Weighted clusters for the spin-1/2 Heisenberg model in a field on a six-coordinated tetragonal net, J = (1, 0.5), h = 1

Spins 1/2 sit on an infinite six-coordinated tetragonal net. Its 3D cell has four sites (A1 to A4), and A3(0,0,−1) is A3 shifted by (0,0,−1) cells. Each cell's twelve bonds form two symmetry classes:
class 1, J₁ = 1: A1–A3(0,0,−1), A1–A3(0,0,2), A2–A4(1,0,1), A2–A4(1,0,−2) (making chains)
class 2, J₂ = 0.5: A1–A2, A1–A2(−1,0,0), A1–A4, A1–A4(0,−1,0), A2–A3, A2–A3(0,1,0), A3–A4(0,−1,−1), A3–A4(1,−1,−1) (making a connected net)
H = Σ J Sᵢ·Sⱼ − h Σ Sᶻᵢ counts each bond once, with h = 1 and ħ = 1. Bound the ground-state energy per site, e.

Bounds are rounded outwards (lower ones down, upper ones up), and a tiny safety margin can shift even round values. Unless stated otherwise, gaps and percentages come from the printed numbers.

Let c₁, c₂ be the means of ⟨S·S⟩ over each class and m that of ⟨Sᶻ⟩ over the sites. Then e = c₁ + c₂ − m. Let each bond take the field 0.25 |J| from each end. One bond splits by its total Sᶻ, with levels −0.75, 0.25, 0, 0.5 in class 1; −0.375, 0.125, 0, 0.25 in class 2. Term by term, e ≥ −0.75 − 2 × 0.375 = −1.5000.

Any state bounds e from above. These repeat a unit along the given cell vectors, perhaps with commuting or disjoint gates on top, so that interval arithmetic can evaluate them on the infinite lattice.
optimized unit | repeated by | e ≤
twelve unentangled spins | (1,0,0) (0,1,0) (0,0,3) | −0.5311
twelve spins with 36 commuting gates exp(−iθSᶻSᶻ), one a bond, in local axes | (1,0,0) (0,1,0) (0,0,3) | −0.6249
one 16-site and one 8-site cluster | (1,1,0) (1,−1,0) (0,0,3) | −0.5780
one 16-site and one 8-site cluster joined by six 4-site gates | (1,1,0) (1,−1,0) (0,0,3) | −0.6180

For Anderson's cluster bound, spread one cell's total couplings, 4 for c₁, 4 for c₂ and −4 for m, over the matching terms in a cluster, to make an operator W. Averaged over its symmetry copies, ⟨W⟩ = 4e in the ground state, so e ≥ λ/4 for its lowest eigenvalue λ. The weights can be tuned, and other terms added with weights that cancel over equivalent places, since neither changes that average. These are six of 50 clusters tried with tuned weights, each the best trade-off of bound and simplicity in its size range, except V, picked as a weaker contrast:
I, A1 with four of its six neighbours: A1, A2, A4(0,−1,0), A3(0,0,−1), A3(0,0,2)
II, A1 with its six neighbours: A1, A2, A4(0,−1,0), A4, A2(−1,0,0), A3(0,0,−1), A3(0,0,2)
III, A1 with its six neighbours and two further sites: A1, A2, A4(0,−1,0), A4, A2(−1,0,0), A3(0,0,−1), A3(0,0,2), A4(0,0,1), A2(−1,0,−1)
IV, a class-1 bond with its ten neighbours: A1, A3(0,0,−1), A2, A2(0,0,−1), A4(0,−1,0), A4(0,−1,−2), A2(−1,0,0), A2(0,−1,−1), A4, A4(1,−1,−2), A3(0,0,2), A1(0,0,−3)
V, a hexagon with six of its 24 neighbours: A1, A2, A3, A1(0,0,1), A4(0,−1,1), A3(0,0,2), A2(0,−1,0), A4(1,−1,1), A2(−1,0,0), A4(0,0,1), A2(0,0,1), A4(0,−1,0)
VI, a class-1 bond with its ten neighbours and two further sites: A1, A3(0,0,−1), A2, A2(0,0,−1), A4(0,−1,0), A4(0,−1,−2), A2(−1,0,0), A2(0,−1,−1), A4, A4(1,−1,−2), A3(0,0,2), A1(0,0,−3), A2(0,−1,0), A2(−1,0,−1)

The table has certified lower bounds on e, with the number of free weights in brackets. The gap is from a row's best bound to the best trial state's energy, relative to that energy's magnitude, 0.6249.
cluster | sites | bonds by class | equal weights | tuned weights | added pair terms | added three-site terms | gap | seconds
I | 5 | 2+2 | −1.0501 | −0.8001 (2) | none free | none free | 28% | 0.1
II | 7 | 2+4 | −1.0486 | −0.7412 (4) | −0.7412 (6) | none free | 19% | 0.4
III | 9 | 4+4 | −0.9618 | −0.7379 (6) | −0.7316 (12) | −0.7307 (16) | 17% | 0.8
IV | 12 | 3+8 | −0.9762 | −0.7278 (9) | −0.7230 (35) | −0.7213 (102) | 15% | 29
V | 12 | 4+10 | −0.9704 | −0.8547 (11) | −0.8332 (43) | −0.8268 (92) | 32% | 17
VI | 14 | 5+8 | −0.9699 | −0.7245 (11) | −0.7125 (51) | not run | 14% | 38
On VI, tuned weights close 71% of the gap from −0.9699 and added pair terms 3.5%. The 9 sites of III beat the 12 of V by 0.0961.

Number the sites of IV from 1 to 12. Each row's terms share its weight evenly.
for | terms | equal weight | mean in a ground state of that W | tuned weight
c₁ | 1–2 | 4/3 | −0.131 | 2
c₁ | 1–11, 2–12 | 8/3 | −0.584 | 2
c₂ | 1–3, 2–4 | 1 | −0.210 | 1
c₂ | 1–5, 2–6 | 1 | −0.210 | 1
c₂ | 1–7, 2–8 | 1 | −0.210 | 1
c₂ | 1–9, 2–10 | 1 | −0.210 | 1
m | 1, 2 | −2/3 | −0.186 | −2.7
m | 3, 4 | −2/3 | 0.481 | −0.2
m | 5, 6 | −2/3 | 0.481 | −0.2
m | 7, 8 | −2/3 | 0.481 | −0.2
m | 9, 10 | −2/3 | 0.481 | −0.2
m | 11, 12 | −2/3 | 0.263 | −0.5
Equal weights let m be −0.186 on site 1 but 0.481 on the equivalent site 9. Tuning gives these two terms the weights −1.4 and −0.10, and both means become 0.083 in a mixture of the tuned W's lowest states. For total Sᶻ = −1, 0, 1, 2, 3, W's lowest levels are −2.8144, −2.8811, −2.9111, −2.9064, −2.8581, and no other sector goes below the least of them. With these rounded weights, interval Cholesky factorization proves W ≥ −2.9112, so e ≥ −0.7278.

That optimum still tells apart operators that the lattice makes equivalent. Added terms equalize the sets (a), (b) and (c) in turn, each the best of up to four tried, using three of the 26 further free weights.
set | added terms | mean just before its turn | weight
(a) | SˣSˣ + SʸSʸ on 1–10, 2–9 | 0.194 | −0.28
(a) | SˣSˣ + SʸSʸ on 7–11, 8–12 | 0.229 | 0.28
(b) | SˣSˣ + SʸSʸ on 1–8, 2–7 | 0.190 | −0.28
(b) | SˣSˣ + SʸSʸ on 9–11, 10–12 | 0.228 | 0.28
(c) | SˣSˣ + SʸSʸ on 1–4, 2–3 | 0.195 | −0.2
(c) | SˣSˣ + SʸSʸ on 5–11, 6–12 | 0.221 | 0.2
The twelve earlier weights are now 1.98, 2.02, 0.99, 1.01, 1, 1, −2.78, −0.18, −0.18, −0.18, −0.18, −0.5. With this rounding, W ≥ −2.8970, so e ≥ −0.7243, a gain of 0.0035. With unrounded weights, the three steps bring 39%, 43% and 18% of the gain. The table's −0.7230 comes from a separate certificate, with all 35 free weights tuned to seven decimals.

The best lower bound is the table's entry for VI with added pair terms, whose certificate isn't printed. So −0.7125 ≤ e ≤ −0.6249, which is 0.0938 to 0.1814 below the unentangled state's −0.5311. Diagonalizing 16 sites with periods (1,0,1) (1,0,−3) (0,1,1) gives an uncertified −0.5269, which the upper bound rules out for the infinite lattice.
uncertified mean | optimum of cluster VI | best trial state | difference × coefficient in e
c₁ | −0.3687 | −0.3226 | 0.0461
c₂ | −0.2646 | −0.2015 | 0.0631
m | 0.0791 | 0.1009 | −0.0218
The last column adds up to 0.0874, which differs from cluster VI's gap of 0.0876 owing to rounding.

Retuning cluster IV, without added terms, at other values of h gives these bounds, beside its uncertified means:
h | e ≥ | c₁ | c₂ | m
0.25 | −0.6894 | −0.41 | −0.28 | 0.01
0.5 | −0.6957 | −0.40 | −0.28 | 0.04
0.75 | −0.7085 | −0.39 | −0.27 | 0.07
1.25 | −0.7519 | −0.36 | −0.26 | 0.11
1.5 | −0.7836 | −0.33 | −0.24 | 0.14
2 | −0.8671 | −0.27 | −0.21 | 0.19
Used as a trial state at another h, the original ground state has energy e + (−m)(h − 1), which can't be below that row's bound. Since e ≤ −0.6249, h = 2 gives m ≤ (−0.8671 + 0.6249)/(−1) ≤ 0.243 and h = 0.25 gives m ≥ (−0.6894 + 0.6249)/0.75 ≥ −0.086.